Three Coulomb attractions of strengths 3, 3 and 1 between masses 1, 3 and 3

In the 3D continuum (ħ = 1), three particles with masses 1, 3 and 3 have
H = p₁²/2 + p₂²/6 + p₃²/6 − 3/r₁₂ − 3/r₁₃ − 1/r₂₃.
E is the bottom of the spectrum at zero total momentum, with no exchange symmetry imposed.

Final and intermediate bounds are rounded outwards (lower ones down, upper ones up), with their coefficients rounded in the safe direction and the minima after the result to the nearest. Gaps come from the printed bounds.

1. Pairs. If the momentum k is conjugate to a separation r, then ak² − g/r is a hydrogen atom, so at least −g²/(4a). A sum of such terms is at least the sum of their minima. If each particle splits its kinetic energy equally among its pairs, they get a = 1/3, 1/3, 1/6, and E ≥ −(2·9/(1/3) + 1/(1/6))/4 = −15.

2. Pairs at zero total momentum. Each of these momenta is conjugate to its pair's separation, and is squared using p₁ + p₂ + p₃ = 0:
k₁₂ = 0.56p₁ − 0.44p₂, k₁₂² = 0.56p₁² + 0.44p₂² − 0.2464p₃²
k₁₃ = 0.56p₁ − 0.44p₃, k₁₃² = 0.56p₁² − 0.2464p₂² + 0.44p₃²
k₂₃ = p₂/2 − p₃/2, k₂₃² = −p₁²/4 + p₂²/2 + p₃²/2
The kinetic energy is at least 0.479k₁₂² + 0.479k₁₃² + 0.147k₂₃², term by term:
p₁²: 0.56·0.479 + 0.56·0.479 − (1/4)·0.147 ≤ 1/2
p₂²: 0.44·0.479 − 0.2464·0.479 + (1/2)·0.147 ≤ 1/6
p₃²: −0.2464·0.479 + 0.44·0.479 + (1/2)·0.147 ≤ 1/6
So E ≥ −(2·9/0.479 + 1/0.147)/4 ≥ −11.096.

3. Local energy. The positive ψ = exp(−9r₁₂/4 − 9r₁₃/4 − 3r₂₃/2) cancels every 1/r, and by Barta's inequality E is at least the least value of
Hψ/ψ = −27/8 − 27/8 − 3/4 − (81/16)·cos θ₁ − (9/8)·cos θ₂ − (9/8)·cos θ₃,
where θᵢ is the triangle's angle at i. With unit vectors eᵢ along the opposite sides, taken round the triangle, Σ wᵢ cos θᵢ = w₁w₂w₃(Σ 1/wᵢ² − |Σ eᵢ/wᵢ|²)/2. Dropping the square leaves ((81/16)·(9/8)/(9/8) + (81/16)·(9/8)/(9/8) + (9/8)·(9/8)/(81/16))/2 = 83/16. So E ≥ −12.688.

4. A trial state. Any state's mean energy bounds E from above. Put r₁₂ = x + y, r₁₃ = x + z, r₂₃ = y + z, with volume r₁₂r₁₃r₂₃ dx dy dz. For the weight exp(−αx − βy − γz), let Π = αβγ. In units of 1/Π³, the overlap (the integral of 1) is 2(α + β + γ)(αβ + αγ + βγ) − 4Π, and the integral of 1/r₁₂ is 2α²β² + (α + β + γ)Π. By parts, ψ = e^(−F) has ⟨p²⟩ = ⟨∇²F⟩/2. Take ψ = exp(−5r₁₂/2 − 5r₁₃/2 − 3r₂₃).
ψ² has (α, β, γ) = (10, 11, 11), Π = 1210 and overlap 2·32·341 − 4·1210 = 16984. 1/r₁₂ gives 2·110² + 38720 = 62920, 1/r₁₃ gives 2·110² + 38720 = 62920 and 1/r₂₃ gives 2·121² + 38720 = 68002.
Then p₁² gives (5/2)·62920 + (5/2)·62920 = 314600, p₂² gives (5/2)·62920 + 3·68002 = 361306 and p₃² gives (5/2)·62920 + 3·68002 = 361306. The kinetic energy is (1/2)·314600 + (1/6)·361306 + (1/6)·361306 = 833206/3 and the net attraction is 3·62920 + 3·62920 + 68002 = 445522.
Multiplying the exponents by λ gives ⟨H⟩ ≤ 16.3528λ² − 26.2318λ. At λ ≈ 0.8021, E ≤ −26.2318²/(4·16.3528) ≤ −10.519.

Result: −11.096 ≤ E ≤ −10.519. Relative to the trial state's total binding, 10.519, the gaps are 42.6% (equal shares), 5.5% (tuned shares) and 20.6% (local energy). A large basis gives −10.576 (uncertified), 0.52 above the lower bound and 0.057 below the upper.

In the trial state at λ = 0.8021, ⟨p₁²⟩ ≈ 11.9172, ⟨p₂²⟩ ≈ 13.6865 and ⟨p₃²⟩ ≈ 13.6865. The pair terms of step 2 then average:
12: 0.479·9.32334 − 3·2.97151 ≈ −4.449, against the minimum −4.697
13: 0.479·9.32334 − 3·2.97151 ≈ −4.449, against the minimum −4.697
23: 0.147·10.7072 − 3.21152 ≈ −1.638, against the minimum −1.701

Second case. Three particles with masses 1, 3 and 3 have
H = p₁²/2 + p₂²/6 + p₃²/6 − 3/r₁₂ − 6/r₁₃ − 1/r₂₃.

1. Pairs. If each particle splits its kinetic energy equally among its pairs, they get a = 1/3, 1/3, 1/6, and E ≥ −(9/(1/3) + 36/(1/3) + 1/(1/6))/4 = −35.25.

2. Pairs at zero total momentum.
k₁₂ = 0.4p₁ − 0.6p₂, k₁₂² = 0.4p₁² + 0.6p₂² − 0.24p₃²
k₁₃ = 5p₁/8 − 3p₃/8, k₁₃² = 5p₁²/8 − 15p₂²/64 + 3p₃²/8
k₂₃ = 2p₂/3 − p₃/3, k₂₃² = −2p₁²/9 + 2p₂²/3 + p₃²/3
The kinetic energy is at least 0.385k₁₂² + 0.592k₁₃² + 0.111k₂₃², term by term:
p₁²: 0.4·0.385 + (5/8)·0.592 − (2/9)·0.111 ≤ 1/2
p₂²: 0.6·0.385 − (15/64)·0.592 + (2/3)·0.111 ≤ 1/6
p₃²: −0.24·0.385 + (3/8)·0.592 + (1/3)·0.111 ≤ 1/6
So E ≥ −(9/0.385 + 36/0.592 + 1/0.111)/4 ≥ −23.30.

3. Local energy. The positive ψ = exp(−9r₁₂/4 − 9r₁₃/2 − 3r₂₃/2) cancels every 1/r, and by Barta's inequality E is at least the least value of
Hψ/ψ = −27/8 − 27/2 − 3/4 − (81/8)·cos θ₁ − (9/8)·cos θ₂ − (9/4)·cos θ₃,
where θᵢ is the triangle's angle at i. With unit vectors eᵢ along the opposite sides, taken round the triangle, Σ wᵢ cos θᵢ = w₁w₂w₃(Σ 1/wᵢ² − |Σ eᵢ/wᵢ|²)/2. Here that vector's length is at least 8/9 − 8/81 − 4/9 ≥ 0, so the cosine terms are largest on a line with particle 2 in the middle, where they give 81/8 + 9/4 − 9/8 = 45/4. So E ≥ −28.88.

4. A trial state. Take ψ = exp(−r₁₂ − 2r₁₃ − 3r₂₃/2).
ψ² has (α, β, γ) = (6, 5, 7), Π = 210 and overlap 2·18·107 − 4·210 = 3012. 1/r₁₂ gives 2·30² + 3780 = 5580, 1/r₁₃ gives 2·42² + 3780 = 7308 and 1/r₂₃ gives 2·35² + 3780 = 6230.
Then p₁² gives 5580 + 2·7308 = 20196, p₂² gives 5580 + (3/2)·6230 = 14925 and p₃² gives 2·7308 + (3/2)·6230 = 23961. The kinetic energy is (1/2)·20196 + (1/6)·14925 + (1/6)·23961 = 16579 and the net attraction is 3·5580 + 6·7308 + 6230 = 66818.
Multiplying the exponents by λ gives ⟨H⟩ ≤ 5.5044λ² − 22.183λ. At λ ≈ 2.015, E ≤ −22.183²/(4·5.5044) ≤ −22.34.

Result: −23.30 ≤ E ≤ −22.34. Relative to the trial state's total binding, 22.34, the gaps are 57.8% (equal shares), 4.3% (tuned shares) and 29.3% (local energy). A large basis gives −22.48 (uncertified).

In the trial state at λ = 2.015, ⟨p₁²⟩ ≈ 27.225, ⟨p₂²⟩ ≈ 20.119 and ⟨p₃²⟩ ≈ 32.300. The pair terms of step 2 then average:
12: 0.385·15.209 − 3·3.7330 ≈ −5.34, against the minimum −5.84
13: 0.592·24.413 − 6·4.8890 ≈ −14.88, against the minimum −15.20
23: 0.111·18.129 − 4.1678 ≈ −2.16, against the minimum −2.25

Third case. Three particles with masses 1, 3 and 3 have
H = p₁²/2 + p₂²/6 + p₃²/6 − 4/r₁₂ − 6/r₁₃ − 1/r₂₃.

1. Pairs. If each particle splits its kinetic energy equally among its pairs, they get a = 1/3, 1/3, 1/6, and E ≥ −(16/(1/3) + 36/(1/3) + 1/(1/6))/4 = −40.5.

2. Pairs at zero total momentum.
k₁₂ = 0.44p₁ − 0.56p₂, k₁₂² = 0.44p₁² + 0.56p₂² − 0.2464p₃²
k₁₃ = 0.6p₁ − 0.4p₃, k₁₃² = 0.6p₁² − 0.24p₂² + 0.4p₃²
k₂₃ = 0.6p₂ − 0.4p₃, k₂₃² = −0.24p₁² + 0.6p₂² + 0.4p₃²
The kinetic energy is at least 0.422k₁₂² + 0.567k₁₃² + 0.109k₂₃², term by term:
p₁²: 0.44·0.422 + 0.6·0.567 − 0.24·0.109 ≤ 1/2
p₂²: 0.56·0.422 − 0.24·0.567 + 0.6·0.109 ≤ 1/6
p₃²: −0.2464·0.422 + 0.4·0.567 + 0.4·0.109 ≤ 1/6
So E ≥ −(16/0.422 + 36/0.567 + 1/0.109)/4 ≥ −27.65.

3. Local energy. The positive ψ = exp(−3r₁₂ − 9r₁₃/2 − 3r₂₃/2) cancels every 1/r, and by Barta's inequality E is at least the least value of
Hψ/ψ = −6 − 27/2 − 3/4 − (27/2)·cos θ₁ − (3/2)·cos θ₂ − (9/4)·cos θ₃,
where θᵢ is the triangle's angle at i. With unit vectors eᵢ along the opposite sides, taken round the triangle, Σ wᵢ cos θᵢ = w₁w₂w₃(Σ 1/wᵢ² − |Σ eᵢ/wᵢ|²)/2. Here that vector's length is at least 2/3 − 2/27 − 4/9 ≥ 0, so the cosine terms are largest on a line with particle 2 in the middle, where they give 27/2 + 9/4 − 3/2 = 57/4. So E ≥ −34.5.

4. A trial state. Take ψ = exp(−3r₁₂/2 − 5r₁₃/2 − 2r₂₃).
ψ² has (α, β, γ) = (8, 7, 9), Π = 504 and overlap 2·24·191 − 4·504 = 7152. 1/r₁₂ gives 2·56² + 12096 = 18368, 1/r₁₃ gives 2·72² + 12096 = 22464 and 1/r₂₃ gives 2·63² + 12096 = 20034.
Then p₁² gives (3/2)·18368 + (5/2)·22464 = 83712, p₂² gives (3/2)·18368 + 2·20034 = 67620 and p₃² gives (5/2)·22464 + 2·20034 = 96228. The kinetic energy is (1/2)·83712 + (1/6)·67620 + (1/6)·96228 = 69164 and the net attraction is 4·18368 + 6·22464 + 20034 = 228290.
Multiplying the exponents by λ gives ⟨H⟩ ≤ 9.6706λ² − 31.919λ. At λ ≈ 1.650, E ≤ −31.919²/(4·9.6706) ≤ −26.33.

Result: −27.65 ≤ E ≤ −26.33. Relative to the trial state's total binding, 26.33, the gaps are 53.8% (equal shares), 5.0% (tuned shares) and 31.0% (local energy). A large basis gives −26.53 (uncertified).

In the trial state at λ = 1.650, ⟨p₁²⟩ ≈ 31.866, ⟨p₂²⟩ ≈ 25.740 and ⟨p₃²⟩ ≈ 36.630. The pair terms of step 2 then average:
12: 0.422·19.410 − 4·4.2376 ≈ −8.76, against the minimum −9.48
13: 0.567·27.594 − 6·5.1826 ≈ −15.45, against the minimum −15.87
23: 0.109·22.448 − 4.6219 ≈ −2.18, against the minimum −2.29